Freezing one spin at a time: a lower bound for a C₁₃H₁₃ anion with one hexagon in the Hubbard model

The neutral parent is C₁₃H₁₃, with the SMILES [CH2]C(=C)C(=C)c1cc([CH2])cc([CH2])c1. Its 13 carbons, numbered in that order, have one π orbital each, and the 13 bonds are 1–2–3, 4–5, 6–7–8–9, 10–11–12, 2–4, 4–6, 6–13, 8–10 and 11–13. The Hamiltonian is H = −t Σ hᵢⱼ + U Σ nᵢ↑nᵢ↓, where hᵢⱼ = Σσ (c†ᵢσ cⱼσ + h.c.) hops along a bond. Here t = 1 and U = 2, so energies are in units of t.

We bound E₀, the lowest energy of this finite lattice model with 14 π electrons, from below using only 13×13 matrices.

Bounds are rounded outwards (lower ones down, upper ones up), unless marked “about”. Gaps and percentages come from the printed numbers.

The Hückel levels are ±2.3194, ±1.9159, ±1.4142, ±1.2491, ±0.6241 and 0 (three times), so 14 free electrons leave an open shell, with four in the three orbitals at 0. Minimizing the one-body part and the interaction separately gives about −13.05. From above, the best determinant found, with Sᶻ = 1, gives −8.064 and a matrix-product state of bond dimension 200 gives E₀ ≤ −8.797, a correlation energy of 0.733.

Every multiplet has a state with seven electrons of each spin. Write H = H↑ + H↓, where H↑ has the up spins' one-body terms and half of the interaction. The down electrons don't move in H↑ (a Falicov–Kimball model), so its minimum is found by freezing them on seven atoms, raising those by 1, and filling the lowest seven levels. H↓ has the same minimum. There are 1,716 patterns, in 692 symmetry classes, and all were bounded in interval arithmetic in 0.05 s. These are the lowest eight and the highest two. A bond is cut if just one of its ends holds a frozen electron.

frozen on | equivalent patterns | bonds cut | moving electrons there | energy ≥
{1, 2, 3, 5, 6, 8, 11} | 1 | 11 | 2.31 | −4.8868
{1, 2, 3, 4, 6, 8, 11} | 1 | 9 | 2.33 | −4.8670
{1, 3, 4, 5, 6, 8, 11} | 1 | 11 | 2.34 | −4.8633
{1, 3, 4, 6, 7, 8, 11} | 2 | 10 | 2.34 | −4.8142
{2, 5, 6, 8, 9, 10, 11} | 2 | 10 | 2.33 | −4.8109
{2, 5, 6, 7, 8, 9, 11} | 2 | 10 | 2.32 | −4.7918
{1, 3, 5, 6, 7, 8, 11} | 2 | 10 | 2.40 | −4.7782
{1, 3, 4, 6, 8, 10, 11} | 1 | 10 | 2.39 | −4.7656
{1, 3, 7, 8, 9, 10, 12} | 2 | 5 | not unique | −4.0227
{1, 3, 7, 9, 10, 12, 13} | 1 | 10 | not unique | −3.8905

With {1, 2, 3, 5, 6, 8, 11} frozen, the filled levels are −1.858, −1.389, −1, −0.640 and 0 (three times), and the next is 1.000. Before rounding, the filled levels add up to the table's first energy, so E₀ ≥ 2×(−4.8868) = −9.7736. That closes 77% of the distance from −13.05 to the upper bound and leaves 133% of the correlation energy.

Nothing yet makes the frozen and the moving electrons share one density, as the two spins do at Sᶻ = 0 in any multiplet. Adding Σ wᵢ(nᵢ↑ − nᵢ↓) to H↑ and subtracting it from H↓ leaves H unchanged, and keeps the halves mirror images. A moving electron now pays wᵢ and a frozen one −wᵢ. The table gives mean densities per spin and atom for the pattern above, each rounded on its own, and tuned values of w, with w₁ = 0.

equivalent atoms | frozen | moving | trial state | w
1, 3 | 1 | 0.26 | 0.50 | 0
2 | 1 | 0.49 | 0.50 | −0.15
4 | 0 | 0.68 | 0.50 | −0.14
5 | 1 | 0.26 | 0.51 | −0.08
6 | 1 | 0.34 | 0.53 | −0.15
7, 13 | 0 | 0.76 | 0.60 | −0.07
8, 11 | 1 | 0.35 | 0.53 | −0.16
9, 12 | 0 | 0.86 | 0.58 | 0.02
10 | 0 | 0.78 | 0.53 | −0.06

lowest patterns now | bonds cut | filled levels' sum ≥ | Σw over the pattern | energy ≥
{2, 5, 6, 8, 9, 10, 12} | 10 | −5.2266 | −0.56 | −4.6666
{2, 5, 7, 9, 10, 11, 13} | 10 | −5.2361 | −0.57 | −4.6661
{1, 4, 7, 9, 10, 11, 13} | 10 | −5.1453 | −0.48 | −4.6653
{1, 3, 5, 6, 7, 8, 11} | 10 | −5.2852 | −0.62 | −4.6652
{1, 2, 5, 6, 9, 10, 12} | 10 | −5.0650 | −0.4 | −4.6650
{1, 3, 4, 5, 6, 8, 11} | 11 | −5.3539 | −0.69 | −4.6639

So E₀ ≥ 2×(−4.6666) = −9.3332, and the gap shrinks by 45%, to 73% of the correlation energy. For other U and electron numbers N the same steps give:

U | N | a lowest pattern at w = 0 | bonds cut | E₀ ≥ | with tuned w | E₀ ≤ (determinant)
−4 | 14 | {2, 4, 7, 9, 10, 12, 13} | 12 | −36.193 | −35.954 | −33.686
0.5 | 14 | {1, 2, 3, 5, 6, 8, 11} | 11 | −13.594 | −13.446 | −13.251
4 | 14 | {1, 2, 3, 5, 6, 8, 11} | 11 | −5.652 | −5.159 | −2.811
8 | 14 | {1, 2, 3, 4, 6, 8, 11} | 9 | 0.587 | 1.081 | 3.771
16 | 14 | {1, 2, 3, 4, 6, 8, 11} | 9 | 10.251 | 10.713 | 13.023
2 | 12 | {4, 7, 9, 10, 12, 13} | 11 | −11.774 | −11.334 | −10.064
2 | 16 | {2, 4, 5, 6, 7, 8, 11, 13} | 6 | −7.072 | −5.897 | −4.974